Two-electron density-matrix bounds for the H₅⁻ ring at 1.6 Å, (6e, 5o)

The 5 protons lie in order on a regular polygon with the side 1.6 Å. H is the Coulomb Hamiltonian of 6 electrons in the 5 natural orbitals of a ¹A₁ CASSCF/cc-pVDZ solution. This finite model is defined by its integrals in double precision, and its lower bounds say nothing about the continuum.

Orbitals (C2v labels; main atomic weights):
1 (a₁): σ
2 (a₁): σ; H3/H4 1s 51%, H1 1s 39%
3 (b₂): σ; H2/H5 1s 70%, H3/H4 1s 27%
4 (a₁): σ*; H2/H5 1s 52%, H1 1s 40%
5 (b₂): σ*; H3/H4 1s 72%, H2/H5 1s 27%

The determinant Φ with occupations |22200⟩ lies at −2.5443 hartree. E is H's lowest singlet eigenvalue, in millihartree (mEh) from there, and −E will be called the correlation energy. How closely does each positivity condition bound E, and what does it forbid?

Energy bounds are rounded outwards (lower ones down, upper ones up). The gaps and percentages that follow come from the printed numbers, and are rounded down where marked ≥.

⟨H⟩ is linear in the one- and two-electron density matrices (the moments), so its minimum under conditions that every state obeys is a lower bound, here certified in interval arithmetic. The minimizing moments are called the optimum. With annihilators a, occupations n = a†a and their total N, ⟨B†B⟩ ≥ 0 for any linear combination B of monomials aa (D), a†a† (Q) or a†a (G). For aaa (T1) or a†aa (T2), the three-electron terms cancel in ⟨B†B + BB†⟩ ≥ 0. The moments are spin-invariant, and obey the sum rules ⟨X(N − 6)⟩ = ⟨XS_z⟩ = 0 for X = 1 or a†a. So the 6 electrons form 6 singlet and 9 triplet pairs, and the 4 holes 3 and 3. The 106 distinct moments fill blocks of these sizes.
operators | A₁ | B₂
D, Q, spin 0 | 9 | 6
D, Q, spin 1 | 4 | 6
G, spin 0 | 13 | 12
G, spin 1 | 13 | 12
T1, spin 1/2 | 20 | 20
T1, spin 3/2 | 4 | 6
T2, spin 1/2 | 63 | 62
T2, spin 3/2 | 24 | 26

H couples Φ by V = 73 mEh to a function with occupations |12111⟩ that lies Δ = 754 above it, so those two alone reach about Δ/2 − √(V² + Δ²/4) = −7.0. Full CI (28 ¹A₁ functions) gives a state Ψ with the leading weights |22200⟩ 0.889, |12111⟩ 0.020, |21111⟩ 0.013, |22020⟩ 0.012, |20202⟩ 0.012, |20220⟩ 0.012 and occupations 1.942, 1.916, 1.916, 0.113, 0.113. Ψ proves E ≤ −77.363 and is numerically exact, so a lower bound's gap to that is its own slack. Among cheaper upper bounds, CISD (16 functions) gives −74.3 and CISDT (24 functions) gives −74.3.

In the ladder, Pauli caps each spin orbital at one electron. An eigenvalue is the least value of a condition's mean square over B with coefficients of norm 1, and the last column has those below −10⁻⁵ of the next two conditions, at each optimum.
conditions | E ≥ | gap | gap over −E | seconds | eigenvalues
D | −1353 | 1275.637 | 1649% | 0.02 | Q −1.2, G −3.2
D+Pauli | −1187 | 1109.637 | 1434% | 0.02 | Q −0.87, G −2.5
DQ | −162.6 | 85.237 | 110% | 0.03 | G −0.32, T1 −0.20
DG | −113.5 | 36.137 | 47% | 0.04 | Q −0.091, T1 −0.060
DQG | −85.69 | 8.327 | 11% | 0.05 | T1 −0.017, T2 −0.020
DQG+T1 | −79.026 | 1.663 | 2.1% | 0.08 | T2 −0.0023
DQG+T2 | −77.657 | 0.294 | 0.38% | 0.2 | T1 −0.00059
DQG+T1+T2 | −77.597 | 0.234 | 0.30% | 0.3 | –

D alone lets orbital 1 [σ] hold 2.78 electrons, and Pauli closes 13% of the D gap.

The D+Pauli optimum violates Q, for example on orbitals 1, 3 [σ]. Take B₁ = a†₃↑a†₃↓ and B₂ = a†₁↑a†₁↓.
rounded mean of | Ψ | D+Pauli
B₁†B₁ = (1−n₃↑)(1−n₃↓) = 1 − n₃↑ − n₃↓ + n₃↑n₃↓ | 0.026 | 0.758
B₂†B₂ = (1−n₁↑)(1−n₁↓) = 1 − n₁↑ − n₁↓ + n₁↑n₁↓ | 0.009 | 0.620
B₁†B₂ = a₃↓a₃↑a†₁↑a†₁↓ = a†₁↑a†₁↓a₃↓a₃↑ | 0.015 | −1.391
In the last column the cross term's size exceeds the Cauchy–Schwarz limit √(0.758×0.620) = 0.686. For B = B₁ + B₂, ⟨B†B⟩ = 0.758 + 0.620 − 2×1.391 = −1.404, against 0.065 in Ψ. In all, Q closes 92% of the D+Pauli gap. Imposing this 2×2 block alone gives E ≥ −1165, or 2.1% of the gain from Q. All of Q on these 2 orbitals gives E ≥ −1110, or 7.5% of that gain.

The DQ optimum violates G, for example on orbitals 2, 3 [σ]. Take B₁ = a†₂↑a₃↑ and B₂ = a†₃↓a₂↓.
rounded mean of | Ψ | DQ
B₁†B₁ = (1−n₂↑)n₃↑ = n₃↑ − n₂↑n₃↑ | 0.036 | 0.013
B₂†B₂ = n₂↓(1−n₃↓) = n₂↓ − n₂↓n₃↓ | 0.036 | 0.013
B₁†B₂ = a†₃↑a₂↑a†₃↓a₂↓ = a†₃↑a†₃↓a₂↓a₂↑ | 0.024 | 0.088
In the last column the cross term's size exceeds the Cauchy–Schwarz limit √(0.013×0.013) = 0.013. For B = B₁ − B₂, ⟨B†B⟩ = 0.013 + 0.013 − 2×0.088 = −0.150, against 0.024 in Ψ. In all, G closes 90% of the DQ gap. Imposing this 2×2 block alone gives E ≥ −162.0, or 0.8% of the gain from G. All of G on these 2 orbitals gives E ≥ −160.0, or 3.4% of that gain.

The DG optimum violates Q, for example on orbitals 2, 3 [σ] and 5 [σ*]. Take B₁ = a†₅↑a†₅↓, B₂ = a†₂↑a†₂↓ and B₃ = a†₃↑a†₃↓.
rounded mean of | Ψ | DG
B₁†B₁ = (1−n₅↑)(1−n₅↓) = 1 − n₅↑ − n₅↓ + n₅↑n₅↓ | 0.927 | 0.898
B₂†B₂ = (1−n₂↑)(1−n₂↓) = 1 − n₂↑ − n₂↓ + n₂↑n₂↓ | 0.026 | 0.043
B₃†B₃ = (1−n₃↑)(1−n₃↓) = 1 − n₃↑ − n₃↓ + n₃↑n₃↓ | 0.026 | 0.043
B₁†B₂ = a₅↓a₅↑a†₂↑a†₂↓ = a†₂↑a†₂↓a₅↓a₅↑ | −0.108 | −0.172
B₁†B₃ = a₅↓a₅↑a†₃↑a†₃↓ = a†₃↑a†₃↓a₅↓a₅↑ | −0.108 | −0.172
B₂†B₃ = a₂↓a₂↑a†₃↑a†₃↓ = a†₃↑a†₃↓a₂↓a₂↑ | 0.024 | −0.019
For B = B₁ + 2B₂ + 2B₃, the last column gives ⟨B†B⟩ = 0.898 + 4×0.043 + 4×0.043 − 4×0.172 − 4×0.172 − 8×0.019 = −0.286, against 0.463 in Ψ. In all, Q closes 77% of the DG gap. Imposing this 3×3 block alone gives E ≥ −112.6, or 3.2% of the gain from Q. All of Q on these 3 orbitals gives E ≥ −112.6, or 3.2% of that gain.

The DQG optimum violates T1, for example on orbitals 1, 2, 3 [σ] and 4, 5 [σ*]. Take B₁ = a₃↑a₂↑a₁↓, B₂ = a₃↑a₂↓a₁↑, B₃ = a₅↓a₅↑a₃↑ and B₄ = a₄↓a₄↑a₃↑ (braces are anticommutators).
rounded mean of | Ψ | DQG
{B₁†, B₁} = n₁↓n₂↑n₃↑ + (1−n₁↓)(1−n₂↑)(1−n₃↑) = 1 − n₁↓ − n₂↑ − n₃↑ + n₁↓n₂↑ + n₁↓n₃↑ + n₂↑n₃↑ | 0.9133 | 0.9027
{B₂†, B₂} = n₁↑n₂↓n₃↑ + (1−n₁↑)(1−n₂↓)(1−n₃↑) | 0.9012 | 0.8883
{B₃†, B₃} = n₃↑n₅↑n₅↓ + (1−n₃↑)(1−n₅↑)(1−n₅↓) | 0.0382 | 0.0384
{B₄†, B₄} = n₃↑n₄↑n₄↓ + (1−n₃↑)(1−n₄↑)(1−n₄↓) | 0.0382 | 0.0384
{B₁†, B₂} = [n₃↑ + (1−n₃↑)]a†₁↓a†₂↑a₂↓a₁↑ = a†₁↓a†₂↑a₂↓a₁↑ | −0.0099 | −0.0102
{B₁†, B₃} = [n₃↑ + (1−n₃↑)]a†₁↓a†₂↑a₅↓a₅↑ = a†₁↓a†₂↑a₅↓a₅↑ | −0.0678 | −0.0742
{B₁†, B₄} = [n₃↑ + (1−n₃↑)]a†₁↓a†₂↑a₄↓a₄↑ = a†₁↓a†₂↑a₄↓a₄↑ | 0.0678 | 0.0742
{B₂†, B₃} = [n₃↑ + (1−n₃↑)]a†₁↑a†₂↓a₅↓a₅↑ = a†₁↑a†₂↓a₅↓a₅↑ | 0.0678 | 0.0742
{B₂†, B₄} = [n₃↑ + (1−n₃↑)]a†₁↑a†₂↓a₄↓a₄↑ = a†₁↑a†₂↓a₄↓a₄↑ | −0.0678 | −0.0742
{B₃†, B₄} = [n₃↑ + (1−n₃↑)]a†₅↑a†₅↓a₄↓a₄↑ = a†₅↑a†₅↓a₄↓a₄↑ | 0.0180 | 0.0204
For B = B₁ − B₂ + 5B₃ − 5B₄, the last column gives ⟨B†B + BB†⟩ = 0.9027 + 0.8883 + 25×0.0384 + 25×0.0384 + 2×0.0102 − 10×0.0742 − 10×0.0742 − 10×0.0742 − 10×0.0742 − 50×0.0204 = −0.2566, against 0.1323 in Ψ. In all, T1 closes 80% of the DQG gap. Imposing this 4×4 block alone gives E ≥ −85.55, or 2.1% of the gain from T1.

The DQG optimum violates T2, for example on orbitals 1, 2 [σ] and 4 [σ*]. Take B₁ = a†₁↓a₄↑a₂↑, B₂ = a†₄↓a₄↑a₂↑ and B₃ = a†₂↓a₄↑a₂↑.
rounded mean of | Ψ | DQG
{B₁†, B₁} = (1−n₁↓)n₂↑n₄↑ + n₁↓(1−n₂↑)(1−n₄↑) = n₁↓ − n₁↓n₂↑ − n₁↓n₄↑ + n₂↑n₄↑ | 0.0226 | 0.0201
{B₂†, B₂} = n₂↑n₄↑(1−n₄↓) + (1−n₂↑)(1−n₄↑)n₄↓ | 0.0121 | 0.0128
{B₃†, B₃} = n₂↑(1−n₂↓)n₄↑ + (1−n₂↑)n₂↓(1−n₄↑) | 0.0121 | 0.0105
{B₁†, B₂} = −[n₂↑n₄↑ − (1−n₂↑)(1−n₄↑)]a†₄↓a₁↓ = (1 − n₂↑ − n₄↑)a†₄↓a₁↓ | 0.0001 | −0.0028
{B₁†, B₃} = −[n₂↑n₄↑ − (1−n₂↑)(1−n₄↑)]a†₂↓a₁↓ = (1 − n₂↑ − n₄↑)a†₂↓a₁↓ | 0.0146 | 0.0151
{B₂†, B₃} = −[n₂↑n₄↑ − (1−n₂↑)(1−n₄↑)]a†₂↓a₄↓ = (1 − n₂↑ − n₄↑)a†₂↓a₄↓ | 0.0003 | 0.0054
For B = B₁ + B₂ − 2B₃, the last column gives ⟨B†B + BB†⟩ = 0.0201 + 0.0128 + 4×0.0105 − 2×0.0028 − 4×0.0151 − 4×0.0054 = −0.0127, against 0.0237 in Ψ. In all, T2 closes 96% of the DQG gap. Imposing this 3×3 block alone gives E ≥ −85.61, or 1.0% of the gain from T2. All of T2 on these 3 orbitals gives E ≥ −85.29, or 5.0% of that gain.

T2 closes 86% of the DQG+T1 gap. Its eigenvalue −0.0023 at that optimum belongs to B = 0.23 a†₂↑a₃↑a₁↑ − 0.23 a†₂↓a₃↓a₁↑ − 0.23 a†₂↓a₃↑a₁↓ + 0.23 a†₃↑a₂↑a₁↑ − 0.23 a†₃↓a₂↓a₁↑ + …

The optima's moments, here and above, are uncertified. In this selection, n with no arrow counts both spins, and S is an orbital's spin.
rounded mean of | Ψ | DQG+T1+T2 | DQG+T1 | DQG | DQ
n₁ | 1.942 | 1.941 | 1.936 | 1.933 | 1.934
n₂, n₃ | 1.916 | 1.914 | 1.912 | 1.892 | 1.732
n₄, n₅ | 0.113 | 0.115 | 0.120 | 0.142 | 0.301
a†₄↑a†₄↓a₂↓a₂↑ | −0.108 | −0.108 | −0.105 | −0.129 | −0.219
a†₄↑a†₄↓a₁↓a₁↑ | −0.066 | −0.068 | −0.073 | −0.052 | −0.022
a†₃↑a†₃↓a₂↓a₂↑ | 0.024 | 0.024 | 0.023 | 0.032 | 0.088
S₁·S₂ | −0.015 | −0.015 | −0.015 | −0.015 | −0.026
S₄·S₅ | −0.012 | −0.012 | −0.011 | −0.007 | 0.034

So −77.597 ≤ E ≤ −77.363. CISD provably holds at least 74.3/85.69 ≥ 86.7% of the correlation energy by DQG, and 74.3/77.597 ≥ 95.7% by DQG+T1+T2.